Carrying a lower bound's operators from one geometry to the next: 8 electrons in 6 orbitals of [O=CH···H···NO]⁻ with H1 1.80 Å from C and 1.10 Å from N

The reacting complex [O=CH···H···NO]⁻, with H1 1.80 Å from C and 1.10 Å from N, in a straight line. Bond lengths in Å: N–O6 1.20. We keep 8 electrons in 6 atom-centred combinations of RHF/6-31G* orbitals, and freeze the other 24. They are 1 = s(H1), 2 = sp(N→H1), 3 = sp(N), 4 = p(N), 5 = p(O6), 6 = sp(C).

Let a_p and b_p remove an up and a down electron from orbital p, and E_pq = a_p†a_q + b_p†b_q. Then H = Σ h_pq E_pq + ½ Σ (pq|rs) (E_pq E_rs − δ_qr E_ps) is defined by these rounded integrals, with h_pq = h_qp and (pq|rs) = (qp|rs) = (rs|pq). Any others are set to zero. That can drop small repulsion integrals, apart from their mean field, which we add to h. With that and the rounding, this H is only a model of the active space. Energies are in millihartree.
h11 = −2755, h22 = −3849, h33 = −3524, h44 = −3499, h55 = −2605, h66 = −2124, h12 = −398, h13 = −55, h16 = −135, h23 = −173, h26 = 46, h36 = 6, h45 = −112
(11|11) = 794, (11|22) = 517, (11|33) = 351, (11|44) = 393, (11|55) = 262, (11|66) = 381, (22|22) = 950, (22|33) = 632, (22|44) = 715, (22|55) = 370, (22|66) = 247, (33|33) = 788, (33|44) = 650, (33|55) = 343, (33|66) = 196, (44|44) = 736, (44|55) = 392, (44|66) = 212, (55|55) = 802, (55|66) = 170, (66|66) = 695
(12|12) = 16, (13|13) = 10, (14|14) = 4, (16|16) = 10, (23|23) = 44, (24|24) = 76, (26|26) = 2, (34|34) = 80, (35|35) = 2, (45|45) = 7
(11|12) = 33, (11|13) = −48, (11|16) = −21, (11|23) = 18, (11|26) = −10, (11|36) = 2, (11|45) = −4, (22|12) = 8, (22|13) = −4, (22|16) = −22, (22|23) = 32, (22|26) = 5, (22|36) = 4, (22|45) = −18, (33|12) = −19, (33|13) = 31, (33|16) = −10, (33|23) = 9, (33|26) = 6, (33|36) = 2, (33|45) = −18, (44|12) = −10, (44|13) = 14, (44|16) = −13, (44|23) = 14, (44|26) = 5, (44|36) = 2, (44|45) = −12, (55|12) = −3, (55|13) = 7, (55|16) = −5, (55|23) = −22, (55|45) = −14, (66|12) = −4, (66|13) = −19, (66|16) = −5, (66|23) = 9, (66|26) = 13
(12|13) = −5, (12|16) = −4, (12|23) = 3, (12|26) = −3, (13|23) = −7, (14|24) = 3, (14|34) = 5, (23|36) = 2, (23|45) = −5, (24|25) = −6, (24|34) = 40, (24|35) = −5, (25|34) = −5, (34|35) = −7

E₀ is the lowest energy of this finite-basis H for 8 electrons with total spin 0. ⟨H⟩ is linear in the moments γ_pq = ⟨E_pq⟩ and Γ(pq|rs) = ⟨E_pq E_rs⟩ − δ_qr γ_ps, the spin-free one- and two-electron reduced density matrices (RDMs). As H is real, we can take the state to be real, with γ_pq = γ_qp and Γ(pq|rs) = Γ(rs|pq) = Γ(qp|sr). Minimizing ⟨H⟩ over all values of the moments that meet a chosen set of necessary conditions is a semidefinite program, and gives a lower bound (the variational 2-RDM method, or bootstrap).

Our operators are the excitations E_pq, the triplet excitations M_pq = √6 b_p†a_q, the singlet pairs S_pq = b_q a_p + b_p a_q, the triplet pairs T_pq = √6 a_q a_p, the hole pairs S† and T†, and c_p = √2 a_p and c†. The square roots only clear fractions. Averaging a state over all directions of its spin leaves γ and Γ unchanged, so we always do so, for trial states too. Then γ and Γ determine the averages of our operators' products. Normal ordering gives
⟨E_pq†E_rs⟩ = δ_pr γ_qs + Γ(qp|rs)

The N-representability conditions that we impose are:
- Sum rules, two for the number of electrons and one for the total spin: Σ γ_pp = 8, Σ_r Γ(pq|rr) = 7γ_pq and Σ_r Γ(pr|rq) = −2γ_pq.
- Box bounds: 0 ≤ γ_pp ≤ 2, 0 ≤ Γ(pp|qq) ≤ 4, and any other γ is within ±1 and Γ within ±2.
- ⟨A†A⟩ ≥ 0 for each single operator A above.
- The square O†O has ⟨O†O⟩ ≥ 0 for every real combination O of the operators in a chosen basis, so that their moment matrix ⟨A†B⟩ is positive semidefinite. It has a block for each type of operator, and the constant 1 counts as type E. Complete blocks give the P (S, T), Q (S†, T†) and G (E, M) conditions.

This H is small enough to diagonalize, so we do that first. To make a trial state, we take the main kets of the exact lowest state, and optimize and round their amplitudes. This trial state, which we don't normalize, gives an upper bound. In its kets, pq creates the singlet pair a_p†b_q† + a_q†b_p†, and pp creates a_p†b_p†.
ψ = 100|22 33 45 66⟩ + 94|22 33 55 66⟩ + 81|12 33 45 66⟩ + 65|12 33 55 66⟩ + 44|16 22 33 55⟩ + 43|16 22 33 45⟩ + 42|22 33 44 66⟩ + 41|11 33 45 66⟩ + 36|12 33 44 66⟩ − 33|11 26 33 45⟩ + 30|11 33 55 66⟩ − 28|11 26 33 55⟩ + 21|11 33 44 66⟩ + 17|16 22 33 44⟩ − 14|11 26 33 44⟩ + 13|11 22 33 55⟩ + 12|11 22 33 45⟩ − 10|22 44 55 66⟩ − 7|12 44 55 66⟩ − 6|33 44 55 66⟩ + 5|11 22 33 44⟩ + 5|15 24 33 66⟩ − 4|16 22 44 55⟩ + 3|11 26 44 55⟩ − 3|11 44 55 66⟩ − 3|16 33 44 55⟩ − 2|11 22 45 66⟩ − 2|11 23 45 66⟩ − 2|11 24 33 56⟩ + 2|15 22 34 66⟩
Its energy is U ≈ −14424.577, and its correlation energy, counted from the determinant of its most occupied natural orbitals, is 61. The orbitals hold 0.78, 1.43, 1.99, 0.80, 1.20 and 1.79 electrons, each rounded separately. By the gap we mean U minus the lower bound, and by a gain or loss a rise or fall of the lower bound. We also solve with complete blocks beforehand, and use that bound and E₀ to judge our progress and decide when to stop.

We start from 72 operators, and add 4 by a quick search that, after each solve, takes the candidate with the highest estimated gain per operator. That gives this basis:
Complete blocks: M, S†, T†
Block E: E21, E22, E54, E55
The bound is then −14447.34.

At each step we look for single operators or small groups that would rule out the current minimizer, and shortlist them, mainly by cheap estimates that use ψ. We try each candidate by solving again, and keep the one that raises the bound most per operator. Those that we show or work through are picked afterwards: the winner, and a sample that favours large gains and violations. Choices are made before rounding, and ties or very near ties are broken arbitrarily. Gains, losses and computed bounds follow from the rounded gaps, so a very small gain or loss shows as zero. Moments, matrix entries, weights and other diagnostics are each rounded from unrounded values, so they can disagree in the last digits, or show as zero when small. Numbers are computed in floating point unless they are called proved. Proved bounds are rounded outwards, and the windows between them come from the printed numbers, as do percentages. By the minimizer we mean the optimal moments, taken near their analytic centre if they aren't unique.

The dual solution is a certificate: it writes ⟨H⟩ as the bound plus nonnegative terms, such as weighted squares. A term's slack is its value in ψ, so the slacks add up to the gap and show where the bound, or ψ, falls short. In a tight certificate, an operator's square can therefore have a large weight only if the operator nearly annihilates ψ. A certificate's split into squares isn't unique, so squares that we quote in different places can come from different splits. In tables, O combines the new operators, and perhaps some already in the basis, so that its square has a negative average at the minimizer.

Step 1. The gap is 22.76. We try 22 candidates, and show 7.
Slack in each block or other part of the certificate, leaving out any that rounds to zero: E 7.0, M 8.5, S† 5.2, T† 2.1.
Terms with most slack, taking at most one from each block: the square of E22 − 0.96 E55 − 0.75 E21 + 0.44 E54 with weight 52 has 7; the square of M41 − 0.85 M51 − 0.65 M42 + 0.6 M52 + … with weight 34 has 4.3; the square of S12† + 0.78 S11† − 0.38 S26† + 0.36 S66† + … with weight 91 has 2.5.
The off-diagonal moments that lower the minimizer's energy most, relative to ψ, are γ23 = 0.029 (0.000 in ψ; coefficient −346 in ⟨H⟩, counting every term with this moment), Γ(34|43) = −0.84 (−0.80 in ψ; coefficient 80 in ⟨H⟩), Γ(24|43) = −0.039 (−0.005 in ψ; coefficient 80 in ⟨H⟩) and Γ(13|33) = −0.021 (0.003 in ψ; coefficient 62 in ⟨H⟩).
add | O | ⟨O†O⟩ | in ψ | gain
E11, E44 | E21 + 0.7 E11 − 0.7 E44 − 0.6 E22 | −0.12 | 0.17 | 4.29
E12 | E22 − E55 − 0.7 E21 + 0.4 E54 + 0.1 E12 | −0.0053 | 0.12 | 0.29
E26 | E22 − 0.8 E21 − 0.5 E55 + 0.4 E26 | −0.043 | 0.077 | 3.45
E36 | E36 − 0.8 E22 + 0.7 E55 + 0.6 E21 − 0.3 E54 | −0.028 | 0.093 | 0.34
E44, E45 | E22 − 0.7 E21 + 0.7 E44 − 0.7 E55 − 0.6 E45 | −0.14 | 0.23 | 9.89
E45 | E22 − 0.9 E55 − 0.6 E21 + 0.3 E54 − 0.15 E45 | −0.019 | 0.12 | 1.16
E61 | E22 − E55 − 0.9 E21 + 0.5 E61 + 0.4 E54 | −0.025 | 0.14 | 0.73
We keep E44 and E45. The operator E45 − 1.3 E44 takes an electron from the antibonding combination of p(O6) and p(N), φ5 − 1.3φ4 (where φ_p is orbital p), which holds only 0.10 electrons. So its square averages to only 0.39 in ψ, against 1.9 for E45 alone. The new certificate has E45 in the square of E55 − 0.69 E54 − 0.68 E44 + 0.39 E45 + …, with weight 110, and its cross terms with E45 supply −58 of the coefficient −224 of γ45 in ⟨H⟩.

Step 2. The gap is 12.87. We try 21 candidates, and show 8.
Slack by part: E 1.1, M 6.4, S† 3.9, T† 1.5.
Terms with most slack: the square of M41 − 0.88 M51 − 0.77 M42 + 0.48 M52 + … with weight 28 has 3.5; the square of S12† + 0.71 S11† + 0.61 S66† − 0.5 S26† + … with weight 97 has 2.1; the square of E55 − 0.69 E54 − 0.68 E44 − 0.42 E22 + … with weight 110 has 1.1.
The minimizer has γ22 = 1.403 (1.427 in ψ) and Γ(22|22) = 0.90 (0.96 in ψ). For A = E62, B = E22, C = E66 and D = E26,
⟨A†A⟩ = γ22 + Γ(26|62) = 0.2687
⟨A†B⟩ = Γ(22|26) = −0.2527, ⟨B†B⟩ = γ22 + Γ(22|22) = 2.2987
⟨A†C⟩ = γ26 + Γ(26|66) = −0.6360, ⟨B†C⟩ = Γ(22|66) = 2.4663, ⟨C†C⟩ = γ66 + Γ(66|66) = 3.3192
⟨A†D⟩ = Γ(26|26) = 0.0214, ⟨B†D⟩ = γ26 + Γ(22|26) = −0.5817, ⟨C†D⟩ = Γ(26|66) = −0.3070, ⟨D†D⟩ = γ66 + Γ(26|62) = 0.637
So O = A − 0.74B + 0.7C − 0.4D has ⟨O†O⟩ = −0.0053, against 0.016 in ψ.
Adding E26, E62 and E66 gains 1.73, and separately they gain 0.15, 0.11 and 0.08.
Gains from other candidates: E12, E26 and E66 → 1.40; E13 → 0.14; E23 → 0.20; E26 and E66 → 0.71; E31 → 0.08; E36 → 0.30; E63 → 0.13.
We keep E26, E62 and E66. To see why E22 and E66 go together, note that E22|22 33 45 66⟩ = E66|22 33 45 66⟩. So this ket of ψ is annihilated by E22 − E66. Its square averages to 0.76 in ψ, against 2.4 for E22 alone. The new certificate has E66 in the square of E22 − 0.66 E62 − 0.48 E21 − 0.43 E66 + …, with weight 79, and its cross terms with E66 supply 45 of the coefficient 92 of γ26 in ⟨H⟩.

Steps 3 to 5, showing only what we keep:
step | gap | add | O | ⟨O†O⟩ | in ψ | gain
3 | 11.14 | E11 | E44 − 0.9 E11 + 0.9 E55 − 0.7 E62 − 0.6 E66 − 0.4 E21 | −0.037 | 0.022 | 0.99
4 | 10.15 | E16 | E11 − E55 + 0.95 E22 − 0.9 E44 − 0.4 E16 | −0.011 | 0.027 | 1.14
5 | 9.01 | 1 | E11 + 0.63 E66 + 0.6 E21 + 0.58 E62 − 0.1 E44 − 2.13 | −0.0026 | 0.0080 | 1.41

With 8 operators added, the gap is 7.60. We stop here, and accept this gap against the 3.95 that complete blocks would leave. We try removing each operator in turn, and drop M33, M65, S36†, T13†, T24†, T34† and T45†, which add little. The gap is then 8.17.

The sum-of-squares certificate for the conditions that we chose, rounded to rational numbers and verified in exact arithmetic, proves E₀ ≥ −14432.76. These are some of its main squares:
weight | operator | slack
255 | E11 + 0.6 E62 + 0.52 E21 − 2.01 + … | 0.7
125 | E55 − 0.63 E54 − 0.5 E44 − 0.46 + … | 0.5
61 | M22 − 0.61 M61 − 0.46 M21 + 0.41 M12 + … | 0.4
29 | M11 + 0.66 M21 − 0.47 M12 + 0.43 M44 + … | 0.2
The operator E55 − 1.3 E54 takes an electron from the antibonding combination of p(O6) and p(N), φ5 − 1.3φ4, which holds only 0.10 electrons. So its square averages to only 0.37 in ψ, against 1.7 for E55 alone.
The operator M22 + 0.7 M12 puts an electron into the bonding combination of sp(N→H1) and s(H1), φ2 + 0.7φ1, which already holds 1.98 electrons. So its square averages to only 0.019 in ψ, against 1.4 for M22 alone.
The operator M11 + 1.5 M21 puts an electron into the bonding combination of s(H1) and sp(N→H1), φ1 + 1.5φ2, which already holds 1.98 electrons. So its square averages to only 0.083 in ψ, against 1.6 for M11 alone.

With the trial state, we have proved −14432.76 ≤ E₀ ≤ −14424.57, a window of 8.19, or 13% of ψ's correlation energy. Our earlier diagonalization gave E₀ ≈ −14425.51, so the lower bound is off by 7.25 and the upper by 0.94.

The next geometry: 8 electrons in 6 orbitals of [O=CH···H···NO]⁻ with H1 1.50 Å from C and 1.18 Å from N. The orbitals are now 1 = s(H1), 2 = sp(N→H1), 3 = sp(N), 4 = p(N), 5 = p(O6), 6 = sp(C→H1). We number each geometry's orbitals to match the last as well as we can, by their names, integrals and mean-field density, and carry each operator over by those numbers. H now has these integrals:
h11 = −2774, h22 = −3832, h33 = −3519, h44 = −3500, h55 = −2613, h66 = −2233, h12 = −353, h13 = −43, h16 = −240, h23 = −180, h26 = 37, h36 = 11, h45 = −109
(11|11) = 815, (11|22) = 505, (11|33) = 342, (11|44) = 384, (11|55) = 258, (11|66) = 435, (22|22) = 929, (22|33) = 622, (22|44) = 707, (22|55) = 368, (22|66) = 266, (33|33) = 784, (33|44) = 647, (33|55) = 343, (33|66) = 207, (44|44) = 735, (44|55) = 392, (44|66) = 226, (55|55) = 799, (55|66) = 178, (66|66) = 740
(12|12) = 14, (13|13) = 9, (14|14) = 4, (16|16) = 11, (23|23) = 44, (24|24) = 76, (26|26) = 2, (34|34) = 80, (35|35) = 2, (45|45) = 7
(11|12) = 24, (11|13) = −46, (11|16) = −10, (11|23) = 19, (11|26) = −7, (11|45) = −4, (22|13) = −4, (22|16) = −17, (22|23) = 32, (22|26) = 9, (22|36) = 4, (22|45) = −19, (33|12) = −20, (33|13) = 28, (33|16) = −8, (33|23) = 8, (33|26) = 9, (33|36) = 3, (33|45) = −18, (44|12) = −13, (44|13) = 12, (44|16) = −9, (44|23) = 15, (44|26) = 8, (44|36) = 3, (44|45) = −13, (55|12) = −4, (55|13) = 6, (55|16) = −3, (55|23) = −22, (55|45) = −14, (66|12) = −5, (66|13) = −21, (66|16) = −5, (66|23) = 10, (66|26) = 13, (66|36) = −3
(12|13) = −4, (12|16) = −3, (12|23) = 3, (12|26) = −3, (13|23) = −7, (14|24) = 2, (14|34) = 4, (15|24) = 2, (16|26) = −2, (23|36) = 2, (23|45) = −5, (24|25) = −5, (24|34) = 40, (24|35) = −5, (25|34) = −5, (34|35) = −7

As before, we first diagonalize H, solve with complete blocks, and make a trial state:
ψ = 50|22 33 45 66⟩ + 49|22 33 55 66⟩ + 36|12 33 45 66⟩ + 30|12 33 55 66⟩ + 29|16 22 33 55⟩ + 28|16 22 33 45⟩ + 21|22 33 44 66⟩ − 19|11 26 33 45⟩ − 17|11 26 33 55⟩ + 16|11 33 45 66⟩ + 16|12 33 44 66⟩ + 12|11 33 55 66⟩ + 11|11 22 33 55⟩ + 11|16 22 33 44⟩ + 10|11 22 33 45⟩ − 8|11 26 33 44⟩ + 8|11 33 44 66⟩ − 5|22 44 55 66⟩ + 4|11 22 33 44⟩ − 3|12 44 55 66⟩ − 3|16 22 44 55⟩ − 3|33 44 55 66⟩ + 2|11 26 44 55⟩ + 2|15 24 33 66⟩ − 2|16 33 44 55⟩ − |11 22 45 66⟩ − |11 23 45 66⟩ − |11 24 33 56⟩ + |15 22 34 66⟩ + |23 44 55 66⟩
Its energy is U ≈ −14527.210, and its correlation energy, counted from the determinant of its most occupied natural orbitals, is 58. The orbitals hold 0.80, 1.54, 1.99, 0.78, 1.23 and 1.66 electrons.

With the same 77 operators, the bound is −14535.87 and the gap is 8.66. This is what removing some of them would lose, for the last H and for this one:
operator | loss before | loss now
1 | 1.43 | 1.28
E44 | 0.58 | 0.82
E45 | 1.57 | 2.36
M32 | 0.38 | 0.47
M36 | 0.61 | 1.05
M62 | 0.71 | 1.23
S16† | 2.18 | 3.71
S55† | 2.95 | 3.78
T12† | 0.09 | 0.06
T25† | 0.12 | 0.10

We add nothing here, and accept this gap against the 4.26 that complete blocks would leave. We try removing each operator in turn, and drop M45, T12†, T23†, T25† and T26†, which add little. The gap is then 9.18.

The sum-of-squares certificate for the conditions that we chose, rounded to rational numbers and verified in exact arithmetic, proves E₀ ≥ −14536.39. These are some of its main squares:
weight | operator | slack
212 | E11 + 0.54 E21 − 0.54 E26 − 1.96 + … | 0.9
128 | S16† + 0.66 S11† − 0.28 S22† − 0.09 S13† + … | 0.1
66 | M22 − 0.54 M61 + 0.42 M12 − 0.41 M21 + … | 0.4
32 | M11 + 0.78 M66 + 0.55 M55 + 0.5 M44 + … | 0.2
The operator S16† + 0.5 S11† puts an electron into the bonding combination of sp(C→H1) and s(H1), φ6 + 0.5φ1, which already holds 1.99 electrons. So its square averages to only 0.0068 in ψ, against 0.44 for S16† alone.

With the trial state, we have proved −14536.39 ≤ E₀ ≤ −14527.20, a window of 9.19, or 16% of ψ's correlation energy. Our earlier diagonalization gave E₀ ≈ −14528.42, so the lower bound is off by 7.97 and the upper by 1.22.

The next geometry: 8 electrons in 6 orbitals of [O=CH···H···NO]⁻ with H1 1.15 Å from C and 1.76 Å from N. The orbitals are now 1 = s(H1), 2 = p(N), 3 = sp(N), 4 = pz(N), 5 = pz(O6), 6 = sp(C→H1). H now has these integrals:
h11 = −2418, h22 = −3297, h33 = −3652, h44 = −3359, h55 = −2544, h66 = −2119, h12 = 82, h13 = −96, h16 = −420, h23 = 96, h26 = −6, h36 = 7, h45 = −108
(11|11) = 815, (11|22) = 316, (11|33) = 333, (11|44) = 297, (11|55) = 216, (11|66) = 499, (22|22) = 693, (22|33) = 649, (22|44) = 640, (22|55) = 371, (22|66) = 208, (33|33) = 753, (33|44) = 663, (33|55) = 327, (33|66) = 218, (44|44) = 733, (44|55) = 391, (44|66) = 202, (55|55) = 792, (55|66) = 163, (66|66) = 817
(12|12) = 6, (13|13) = 5, (16|16) = 14, (23|23) = 113, (24|24) = 37, (34|34) = 113, (35|35) = 2, (45|45) = 7
(11|12) = −2, (11|13) = −24, (11|16) = 21, (11|23) = −61, (11|26) = 7, (11|36) = −6, (11|45) = −2, (22|12) = 15, (22|16) = −4, (22|23) = −2, (22|26) = −11, (22|36) = 11, (22|45) = −12, (33|12) = 10, (33|13) = −3, (33|16) = −4, (33|23) = −17, (33|26) = −9, (33|36) = 15, (33|45) = −23, (44|12) = 14, (44|13) = −3, (44|16) = −4, (44|23) = −9, (44|26) = −10, (44|36) = 12, (44|45) = −14, (55|12) = 4, (55|23) = −5, (55|26) = −3, (55|36) = 2, (55|45) = −14, (66|12) = 6, (66|13) = −19, (66|16) = 8, (66|23) = −29, (66|36) = −3
(12|13) = −3, (12|16) = 2, (12|23) = 9, (13|16) = −2, (13|23) = 3, (16|36) = −2, (23|36) = −2, (24|34) = 2, (34|35) = −10, (34|46) = 2

As before, we first diagonalize H, solve with complete blocks, and make a trial state:
ψ = 50|22 33 55 66⟩ + 47|22 33 45 66⟩ + 44|16 22 33 55⟩ + 40|16 22 33 45⟩ + 27|11 22 33 55⟩ + 24|11 22 33 45⟩ + 18|22 33 44 66⟩ + 15|16 22 33 44⟩ − 14|12 33 45 66⟩ − 12|12 33 55 66⟩ + 11|11 26 33 45⟩ + 10|11 26 33 55⟩ + 10|13 22 45 66⟩ + 9|11 22 33 44⟩ + 9|13 22 55 66⟩ − 8|11 22 36 45⟩ − 8|11 22 36 55⟩ − 6|12 33 44 66⟩ + 5|11 26 33 44⟩ − 5|22 44 55 66⟩ − 4|11 22 36 44⟩ + 4|13 22 44 66⟩ − 4|16 22 44 55⟩ − 3|11 22 44 55⟩ + 2|11 23 45 66⟩ + 2|11 33 45 66⟩ − 2|16 33 44 55⟩ − 2|33 44 55 66⟩ + |11 22 45 66⟩ + |11 23 55 66⟩
Its energy is U ≈ −13873.378, and its correlation energy, counted from the determinant of its most occupied natural orbitals, is 49. The orbitals hold 0.82, 1.92, 1.95, 0.70, 1.30 and 1.31 electrons.

With the same 72 operators, the bound is −13886.72 and the gap is 13.34. This is what removing some of them would lose, for the last H and for this one:
operator | loss before | loss now
M12 | 1.35 | 0.08
M15 | 0.71 | 0.86
M51 | 0.67 | 7.41
M63 | 0.44 | 0.78
S23† | 2.83 | 0.85
S24† | 3.64 | 0.77
S33† | 4.87 | 11.77
S35† | 0.88 | 0.90
S55† | 17.73 | 19.0
T15† | 0.75 | 0.97

Step 1. The gap is 13.34. We try 23 candidates, and show 10.
Slack by part: E 2.7, M 7.3, S† 3.2, T† 0.1.
Off the diagonal, the energy is lowered most by γ13 = 0.244 (0.227 in ψ; coefficient −192 in ⟨H⟩), Γ(11|23) = 0.108 (0.086 in ψ; coefficient −122 in ⟨H⟩), γ12 = −0.323 (−0.308 in ψ; coefficient 164 in ⟨H⟩) and Γ(34|34) = −0.079 (−0.060 in ψ; coefficient 113 in ⟨H⟩).
add | O | ⟨O†O⟩ | in ψ | gain
E13 | E11 − E44 − E55 + E66 − 0.3 E62 − 0.2 E13 | −0.010 | 0.023 | 2.66
M45 | M21 − 0.9 M26 − 0.8 M44 + 0.7 M45 | −0.061 | 0.022 | 0.31
S11, S16, S66 | S16 − 0.7 S11 − 0.6 S66 | −0.033 | 0.034 | 1.60
S36† | S66† − 0.8 S36† − 0.3 S11† | −0.011 | 0.012 | 0.54
T12† | T16† − 0.3 T12† | −0.0026 | 0.00019 | 0.10
T12†, T26†, T45† | T45† − 0.7 T26† + 0.5 T12† | −0.10 | <0.001 | 0.20
T13† | T16† − 0.5 T13† | −0.011 | 0.0027 | 0.29
T25† | T25† + 0.4 T35† + 0.2 T46† | −0.015 | 0.0079 | 0.04
T34† | T34† + 0.2 T14† | −0.028 | 0.0023 | 1.09
T45† | T45† − 0.8 T36† | −0.069 | 0.0042 | 0.08
We keep E13, which moves an electron from sp(N) to s(H1). The new certificate has E13 in the square of E11 + 0.96 E66 − 0.17 E13 − 0.14 E16 − 1.51 + …, with weight 195, and its cross terms with E13 supply 9.1 of the coefficient 14 of γ36 in ⟨H⟩.

Step 2. The gap is 10.68. We try 20 candidates, and show 8.
Terms with most slack: the square of M51 − 0.9 M41 − 0.79 M56 + 0.67 M46 + … with weight 17 has 2.4; the square of E11 + 0.97 E66 + 0.39 E26 − 1.77 + … with weight 224 has 2.4; the square of S66† + 0.86 S16† − 0.54 S23† + 0.42 S11† + … with weight 74 has 0.9.
add | O | ⟨O†O⟩ | in ψ | gain
E31 | E31 + 0.8 E21 − 0.5 E44 − 0.4 E54 + 0.4 E55 + 0.2 E45 | −0.015 | 0.0078 | 0.34
E32 | E32 − 0.6 E11 + 0.6 E44 + 0.6 E55 − 0.6 E66 + 0.1 E13 | −0.027 | 0.013 | 1.52
E36 | E36 + 0.6 E44 + 0.6 E54 − 0.6 E55 + 0.26 E16 − 0.22 E45 | −0.010 | 0.013 | 0.49
M45 | M21 − 0.9 M26 − 0.7 M44 + 0.6 M45 | −0.033 | 0.022 | 0.10
S11, S16, S66 | S16 − 0.7 S11 − 0.5 S66 | −0.023 | 0.011 | 1.23
S36† | S36† + 0.54 S45† + 0.5 S44† − 0.4 S66† | −0.0074 | 0.0049 | 0.44
T24†, T25†, T34† | T34† + 0.5 T24† − 0.3 T25† | −0.036 | 0.0017 | 2.10
T45† | T45† − 0.8 T36† | −0.040 | 0.0042 | 0.04
We keep E32, which moves an electron from p(N) to sp(N). Since E32 puts an electron into the nearly full sp(N), it nearly annihilates ψ, and its square averages to only 0.052 there. The new certificate has E32 in the square of E11 + 0.96 E66 − 0.41 E32 − 1.59 + …, with weight 141, and its cross terms with E32 supply −116 of the coefficient −122 of Γ(11|23) in ⟨H⟩.

With 2 operators added, the gap is 9.16. We stop here, and accept this gap against the 4.29 that complete blocks would leave. We try removing each operator in turn, and drop E22, M25, M64, S13†, T16† and T36†, which add little. The gap is then 9.45.

The sum-of-squares certificate for the conditions that we chose, rounded to rational numbers and verified in exact arithmetic, proves E₀ ≥ −13882.83. These are some of its main squares:
weight | operator | slack
283 | E11 + 0.91 E66 + 0.29 E26 − 1.93 + … | 2.1
120 | M66 + 0.57 M11 + 0.54 M22 + 0.52 M55 + … | 0.3
65 | M61 + 0.55 M11 + 0.37 M62 + 0.27 M12 + … | 0.3
44 | M11 − 0.89 M16 + 0.59 M22 + 0.46 M55 + … | 0.2

With the trial state, we have proved −13882.83 ≤ E₀ ≤ −13873.37, a window of 9.46, or 19% of ψ's correlation energy. Our earlier diagonalization gave E₀ ≈ −13875.64, so the lower bound is off by 7.19 and the upper by 2.27.

Here is a summary, with the gap that each H has if we give it the final basis, or complete blocks:
H1–C minus H1–N in Å | gap at first | added | dropped | kept | gap then | with the final basis | with complete blocks
0.7 | 22.76 | 8 | 7 | 77 | 8.17 | 11.57 | 3.95
0.32 | 8.66 | 0 | 5 | 72 | 9.18 | 11.37 | 4.26
−0.61 | 13.34 | 2 | 6 | 68 | 9.45 | 9.45 | 4.29